A ladder of bounds on the lowest ¹A₁, ³E and ¹E levels of He₃⁴⁺ beside a charge −1 (regular tetrahedron, R = 1.25 bohr)

Two electrons move in the continuum around fixed point charges: He(1), He(2), He(3) and X form a regular tetrahedron of edge R, where R = 1.25. In atomic units Ĥ = h₁ + h₂ + 1/r₁₂, with h = −∇²/2 − 2/r_He(1) − 2/r_He(2) − 2/r_He(3) + 1/r_X. Energies omit the Coulomb energy among the centres, −3·2/1.25 + 3·4/1.25 = 4.8. The point group is C3v, with He(1) at (0.36, 0.63, −0.15), He(2) at (0.36, −0.63, −0.15), He(3) at (−0.72, 0, −0.15) and X at (0, 0, 0.87). In each of the sectors ¹A₁ (totally symmetric), ³E (transforming like x) and ¹E, the levels are E₀ ≤ E₁ ≤ …, with each multiplet counted once. Enclose E₀.

Bounds are rounded outwards (lower ones and ρ down, upper ones up). Percentage gaps come from the printed numbers.

The simplest bound drops the negative charge, which only repels the electrons, and unites the other centres. With the hydrogen-like g_A = −∇²/2 − 6/r_A, h ≥ (1/3)g_He(1) + (1/3)g_He(2) + (1/3)g_He(3), so dropping the electrons' own repulsion and filling each g's shells gives at least −36 for singlets (1s²) and −22.5 for triplets (1s 2s). The states of h below −1.07 are counted by the eigenvalues above 1 of its Birman–Schwinger kernel. Expanding that in 1540 Sturmians, with a bound on the rest, shows that eigenvalue number 14 is at most 0.951, so there are only 13: 5×a₁ + 4×e. Gaussian orbitals |i⟩ approximate those, and 3×a₁ + 3×e more allow for correlation. Bounds on their residuals prove h ≥ Σ eᵢ|i⟩⟨i| − 1.07(1 − P), where P projects on all 22. These are the main ones used below, with their radius about the centre of |charge|, their mean inverse distance from each kind of centre (which shows where they sit) and their e:

orbital | √⟨r²⟩ | ⟨1/r_He(1)⟩ | ⟨1/r_X⟩ | e
1a₁ | 0.882 | 1.34 | 0.83 | −5.116
1e | 1.13 | 1.25 | 0.73 | −3.547
2a₁ | 1.64 | 0.74 | 0.65 | −2.238
3a₁ | 2.10 | 0.61 | 0.54 | −1.877
2e | 2.0 | 0.65 | 0.50 | −1.637
3e | 2.6 | 0.51 | 0.41 | −1.396
4e | 2.5 | 0.50 | 0.50 | −1.311

¹A₁ has 8·9/2 (a₁⊗a₁) + 7·8/2 (e⊗e) = 64 configurations. ³E has 8·7 (a₁⊗e) + 7·6/2 (e⊗e) = 77 configurations. ¹E has 8·7 (a₁⊗e) + 7·8/2 (e⊗e) = 84 configurations. Without repulsion a configuration has its bare energy, the sum of its e. A state with an electron outside P is only known to lie above −5.116 − 1.07 = −6.186, a ceiling on every bound from these orbitals. Bazley's projection restores part of the repulsion: by Cauchy–Schwarz, 1/r₁₂ is at least the operator that is (Q r₁₂ Q)⁻¹ on a set Q of configurations and 0 elsewhere, so that replacement lowers every level.

Alone in Q, a configuration is lifted by 1/⟨r₁₂⟩, which is less than its true ⟨1/r₁₂⟩, while the others stay at their bare energies. The lowest few are:

sector | configuration | bare | ⟨r₁₂⟩ | bare + 1/⟨r₁₂⟩ | ⟨1/r₁₂⟩
¹A₁ | (1a₁)² | −5.116 − 5.116 = −10.232 | 1.113 | −9.33 | 1.16
¹A₁ | 1a₁ 2a₁ | −5.116 − 2.238 = −7.354 | 1.563 | −6.71 | 0.828
¹A₁ | (1e)² | −3.547 − 3.547 = −7.094 | 1.304 | −6.33 | 1.15
¹A₁ | 1a₁ 3a₁ | −5.116 − 1.877 = −6.993 | 2.084 | −6.51 | 0.662
³E | 1a₁ 1e | −5.116 − 3.547 = −8.663 | 1.509 | −8.00 | 0.752
³E | 1a₁ 2e | −5.116 − 1.637 = −6.753 | 2.044 | −6.26 | 0.583
³E | 1a₁ 3e | −5.116 − 1.396 = −6.512 | 2.526 | −6.12 | 0.473
³E | 1a₁ 4e | −5.116 − 1.311 = −6.427 | 2.472 | −6.02 | 0.480
¹E | 1a₁ 1e | −5.116 − 3.547 = −8.663 | 1.069 | −7.73 | 1.26
¹E | (1e)² | −3.547 − 3.547 = −7.094 | 1.435 | −6.40 | 0.937
¹E | 1a₁ 2e | −5.116 − 1.637 = −6.753 | 2.019 | −6.26 | 0.647
¹E | 1a₁ 3e | −5.116 − 1.396 = −6.512 | 2.511 | −6.11 | 0.516

With Q made of all configurations of the lowest orbitals (14 s in all), each sector's first two levels are bounded as follows:

orbitals | size of Q in ¹A₁ | E₀ ≥ | E₁ ≥ | size of Q in ³E | E₀ ≥ | E₁ ≥ | size of Q in ¹E | E₀ ≥ | E₁ ≥
1 | 1 | −9.334 | −7.354 | 0 | −8.663 | −6.753 | 0 | −8.663 | −7.094
3 | 2 | −9.287 | −7.354 | 1 | −8.001 | −6.753 | 2 | −7.714 | −6.753
4 | 4 | −9.282 | −6.993 | 2 | −8.000 | −6.753 | 3 | −7.713 | −6.753
5 | 7 | −9.263 | −6.712 | 3 | −7.989 | −6.753 | 4 | −7.713 | −6.753
9 | 12 | −9.258 | −6.707 | 12 | −7.979 | −6.427 | 15 | −7.684 | −6.427
13 | 25 | −9.255 | −6.682 | 26 | −7.977 | −6.260 | 30 | −7.678 | −6.382
18 | 42 | −9.223 | −6.671 | 51 | −7.958 | −6.238 | 57 | −7.649 | −6.371
22 | 64 | −9.201 | −6.642 | 77 | −7.941 | −6.232 | 84 | −7.602 | −6.353

For a normalized ψ of K symmetrized correlated Gaussians, λ = ⟨Ĥ⟩ is an upper bound and r = (Ĥ − λ)ψ is the residual. If λ < ρ ≤ E₁, then (Ĥ − E₀)(Ĥ − ρ) ≥ 0, which gives Temple's E₀ ≥ λ − ‖r‖²/(ρ − λ). Even with half its kinetic energy, h is certified to stay above −7.3. So with T the electrons' kinetic energy and any s > 0, Ĥ + c ≥ (T + s)/2 for c = 14.6 + s/2. Dividing the product by Ĥ + c discounts the residual's short wavelengths, and gives the weighted bound E₀ ≥ λ − μ(ρ + c)/(ρ − λ) for a certified μ ≥ 2⟨r|(T + s)⁻¹|r⟩. Both norms are rounded up far enough to cover the rounding of λ.

¹A₁ has ρ = −6.642, s = 5 and c = 17.1:

K | λ | ‖r‖² | μ | Temple's bound | weighted bound | seconds
4 | −9.119 | 6.62 | 0.0728 | −11.80 | −9.427 | 0.1
8 | −9.1438 | 4.03 | 0.0235 | −10.76 | −9.2421 | 0.3
16 | −9.1528 | 1.76 | 0.00391 | −9.854 | −9.1691 | 1
32 | −9.15429 | 0.757 | 0.000549 | −9.456 | −9.15658 | 2.5
64 | −9.154474 | 0.394 | 6.67×10⁻⁵ | −9.312 | −9.154752 | 8.3
128 | −9.1544956 | 0.152 | 1.02×10⁻⁵ | −9.2150 | −9.1545381 | 35
256 | −9.15449857 | 0.0842 | 2.03×10⁻⁶ | −9.1881 | −9.15450702 | 150

In the last row ρ − λ = 2.51249857, so the weighted bound subtracts 2.03×10⁻⁶·10.458/2.51249857 ≤ 0.00000845.

³E has ρ = −6.232, s = 5 and c = 17.1:

K | λ | ‖r‖² | μ | Temple's bound | weighted bound | seconds
4 | −7.864 | 6.09 | 0.0977 | −11.60 | −8.515 | 0.1
8 | −7.910 | 4.57 | 0.0339 | −10.64 | −8.130 | 0.2
16 | −7.9245 | 2.71 | 0.00707 | −9.53 | −7.9699 | 0.7
32 | −7.92719 | 1.18 | 0.00137 | −8.624 | −7.93598 | 2.7
64 | −7.92770 | 0.450 | 0.000210 | −8.194 | −7.92905 | 8.7
128 | −7.927783 | 0.253 | 3.87×10⁻⁵ | −8.077 | −7.928032 | 30
256 | −7.9277949 | 0.0950 | 7.15×10⁻⁶ | −7.9839 | −7.9278408 | 120

In the last row ρ − λ = 1.6957949, so the weighted bound subtracts 7.15×10⁻⁶·10.868/1.6957949 ≤ 0.0000459.

¹E has ρ = −6.353, s = 5 and c = 17.1:

K | λ | ‖r‖² | μ | Temple's bound | weighted bound | seconds
4 | −7.435 | 7.51 | 0.160 | −14.38 | −9.025 | 0.1
8 | −7.505 | 5.53 | 0.0633 | −12.31 | −8.096 | 0.5
16 | −7.531 | 2.72 | 0.0138 | −9.84 | −7.657 | 1.3
32 | −7.5372 | 1.41 | 0.00232 | −8.73 | −7.5583 | 3.0
64 | −7.53812 | 0.595 | 0.000445 | −8.041 | −7.54216 | 8.7
128 | −7.538280 | 0.285 | 5.96×10⁻⁵ | −7.779 | −7.538821 | 34
256 | −7.5383007 | 0.123 | 9.02×10⁻⁶ | −7.643 | −7.5383825 | 120

In the last row ρ − λ = 1.1853007, so the weighted bound subtracts 9.02×10⁻⁶·10.747/1.1853007 ≤ 0.0000818.

Here are the lower bounds together. In brackets is each one's gap to the best upper bound, relative to the ionization energy (the ion's ground energy, from a separate trial function, less this level's upper bound: −5.115 + 9.154 = 4.039 for ¹A₁, −5.115 + 7.927 = 2.812 for ³E, −5.115 + 7.538 = 2.423 for ¹E).

method | ¹A₁ | ³E | ¹E
united positive centres | −36 (665%) | −22.5 (518%) | −36 (1175%)
bare | −10.232 (27%) | −8.663 (26%) | −8.663 (46%)
Bazley, one configuration | −9.334 (4.4%) | −8.001 (2.6%) | −7.728 (7.8%)
Bazley, 22 orbitals | −9.201 (1.2%) | −7.941 (0.47%) | −7.602 (2.6%)
Temple | −9.1881 (0.83%) | −7.9839 (2.0%) | −7.643 (4.3%)
weighted | −9.15450702 (0.00021%) | −7.9278408 (0.0016%) | −7.5383825 (0.0034%)
E₀ ∈ | [−9.15450702, −9.15449857] | [−7.9278408, −7.9277949] | [−7.5383825, −7.5383007]

³E − ¹A₁ is in [1.22665777, 1.22671212], and the first row whose bound on ³E proves that order is "bare". ¹E − ¹A₁ is in [1.61611607, 1.61620632], and the first row whose bound on ¹E proves that order is "bare". The lowest triplet is ³E, as the same methods give ³A₁ ≥ −6.728 and ³A₂ ≥ −6.401. The last trial functions have these means, which are not bounds (Σ runs over the electrons, and equivalent centres are averaged):

state | kinetic energy | r₁₂ | 1/r₁₂ | Σ1/r_He(1) | Σ1/r_X
¹A₁ | 3.919 | 1.25 | 0.998 | 2.616 | 1.626
³E | 5.035 | 1.58 | 0.714 | 2.535 | 1.532
¹E | 4.747 | 1.30 | 0.997 | 2.466 | 1.516